Ground-state bootstrap of an anharmonic well in a magnetic field

A spinless particle of unit mass and charge moves in ℝ², with ħ = 1, in a uniform field B = 2 across the plane. H = ½(p − A)² + V, with A = ½B(−y, x) and
  V = 0.5(x² − 2)² + 0.5y² + 0.5x²y².
Bound the ground energy E₀ on both sides.

Bounds, including those on trial energies, are rounded outwards (lower ones down, upper ones up). Widths, growth factors and percentages come from the printed numbers, and keep two significant digits.

Expanded,
  H = 0.5p_x² + 0.5p_y² − xp_y + yp_x + 0.5x⁴ + 0.5x²y² − 1.5x² + y² + 2.
Means are averaged over the symmetries (x, y) → (−x, −y); y → −y with complex conjugation. The equations of motion are
  i[H, x] = p_x + y
  i[H, y] = p_y − x
  i[H, p_x] = p_y − 2x³ − xy² + 3x
  i[H, p_y] = −p_x − x²y − 2y
and stationarity gives
  O = xy: ⟨xp_y⟩ + ⟨yp_x⟩ − ⟨x²⟩ + ⟨y²⟩ = 0
  O = xp_x: ⟨p_x²⟩ + ⟨xp_y⟩ + ⟨yp_x⟩ − 2⟨x⁴⟩ − ⟨x²y²⟩ + 3⟨x²⟩ = 0
  O = yp_y: ⟨p_y²⟩ − ⟨xp_y⟩ − ⟨yp_x⟩ − ⟨x²y²⟩ − 2⟨y²⟩ = 0
No operator lowers the ground energy, so ⟨O†[H, O]⟩ ≥ 0:
  O = x − iy: −⟨xp_y⟩ + ⟨yp_x⟩ + ⟨x²⟩ + ⟨y²⟩ + 1 ≥ 0
  O = p_x + ip_y: −⟨p_x²⟩ − ⟨p_y²⟩ + 2⟨x³p_y⟩ − ⟨x²yp_x⟩ + ⟨xy²p_y⟩ − 3⟨xp_y⟩ − 2⟨yp_x⟩ + 3.5⟨x²⟩ + 0.5⟨y²⟩ − 0.5 ≥ 0
  O = p_x − ip_y: ⟨p_x²⟩ + ⟨p_y²⟩ − 2⟨x³p_y⟩ + ⟨x²yp_x⟩ − ⟨xy²p_y⟩ + 3⟨xp_y⟩ + 2⟨yp_x⟩ + 3.5⟨x²⟩ + 0.5⟨y²⟩ − 0.5 ≥ 0
  O = p_x − ix: −⟨p_x²⟩ + ⟨xp_y⟩ − ⟨yp_x⟩ − 2⟨x⁴⟩ − ⟨x²y²⟩ + 6⟨x²⟩ + 0.5⟨y²⟩ − 1 ≥ 0
  O = p_y − iy: −⟨p_y²⟩ + ⟨xp_y⟩ − ⟨yp_x⟩ − ⟨x²y²⟩ + 0.5⟨x²⟩ − 2⟨y²⟩ + 1.5 ≥ 0
Products of x and p are Weyl-ordered.

The lowest Landau level and V ≥ 0 give E₀ ≥ 1. With mixed moments, H equals 1 + 0.5x²y² + Σ v†Gv, where the positive pivots of G's Gaussian elimination show that it is a sum of squares:
  v = (x², 1), G = [0.5, −1.005; −1.005, 2.13], pivots ≈ 0.50, 0.11
    v†Gv = 0.5x⁴ − 2.01x² + 2.13
  v = (p_y, ip_x, iy, x), G = [0.5, −0.43, −0.67, −0.5; −0.43, 0.5, 0.5, 0.46; −0.67, 0.5, 1, 0.65; −0.5, 0.46, 0.65, 0.51], pivots ≈ 0.50, 0.13, 0.058, 0.0030
    v†Gv = 0.5p_x² + 0.5p_y² − xp_y + yp_x + 0.51x² + y² − 1.13
So E₀ ≥ 1.

By themselves, squares O†O with O above weight 2 add nothing, since their leading terms can't cancel. They count in the rows that impose both ⟨O†O⟩ ≥ 0 and ⟨O†[H, O]⟩ ≥ 0. The weights are 1 for x and y and 2 for each momentum. The table has the least and greatest ⟨H⟩ that the constraints allow, for all O up to a weight, from exactly checked semidefinite duals. The width between them is relative to E₀ − min V ≈ 2.27.

constraints | free moments | lower | upper | width | seconds
squares only | 9 | 1.13 | none | — | 0.06
both, weight 2 | 7 | 1.13 | 2.69 | 0.69 | 0.06
both, weight 3 | 15 | 2.16 | 2.61 | 0.20 | 0.09
both, weight 4 | 24 | 2.2687 | 2.307 | 0.017 | 0.3
both, weight 5 | 39 | 2.2700938 | 2.281 | 0.0048 | 1
both, weight 6 | 55 | 2.27010091 | 2.2701036 | 1.2×10⁻⁶ | 4

A trial state with 46 oscillator states a mode gives E₀ ≤ 2.27010094. With constraints left out at weight 4, each bound's distance from the opposite end of the best interval, [2.27010091, 2.27010094], grows by the factor in brackets:

restriction | lower | upper
momenta appear in no product | 1.93 (×240) | 2.65 (×10)
no product of two momenta | 2.251 (×14) | 2.38 (×3.0)
no O above weight 2 mixes variables | 2.220 (×36) | 2.43 (×4.3)
⟨O†[H, O]⟩ ≥ 0 only to weight 3, stationarity kept | 2.16 (×79) | 2.61 (×9.2)
⟨O†O⟩ only to weight 3 | 2.251 (×14) | 2.40 (×3.5)

With ⟨H⟩ at most the trial state's energy, the constraints bound other means, beside uncertified values.

mean of | certified at weight 4 | an optimum with squares only
L = xp_y − yp_x | [0.996, 1.040] | 1.38
x² + y² | [1.598, 1.626] | 2.25
x² − y² | [1.104, 1.122] | 1.76
(x² + y²)² | [3.749, 3.832] | not fixed

The trial states (x + iy)ᵐ exp(−(x² + y²)/4v) have energies
  m = 0: 0.25/v + 2 − 0.5v + 2v² ≤ 2.736 at v = 0.44
  m = 1: 0.5/v + 1 − v + 6v² ≤ 2.803 at v = 0.38
At B = 0, weight 4 and a trial state put the ground energy in [1.8875, 1.8892], so the diamagnetic shift is in [0.38090, 0.38261]. Keeping the zero-field state adds B²⟨x² + y²⟩/8 ≈ 0.773, which is 100% above the shift's upper bound. In other fields, at weight 4:

B | E₀ | ⟨xp_y − yp_x⟩
1 | [2.003, 2.060] | [0.31, 0.49]
3 | [2.579, 2.624] | [1.75, 2.03]
4 | [2.922, 2.980] | [2.60, 2.91]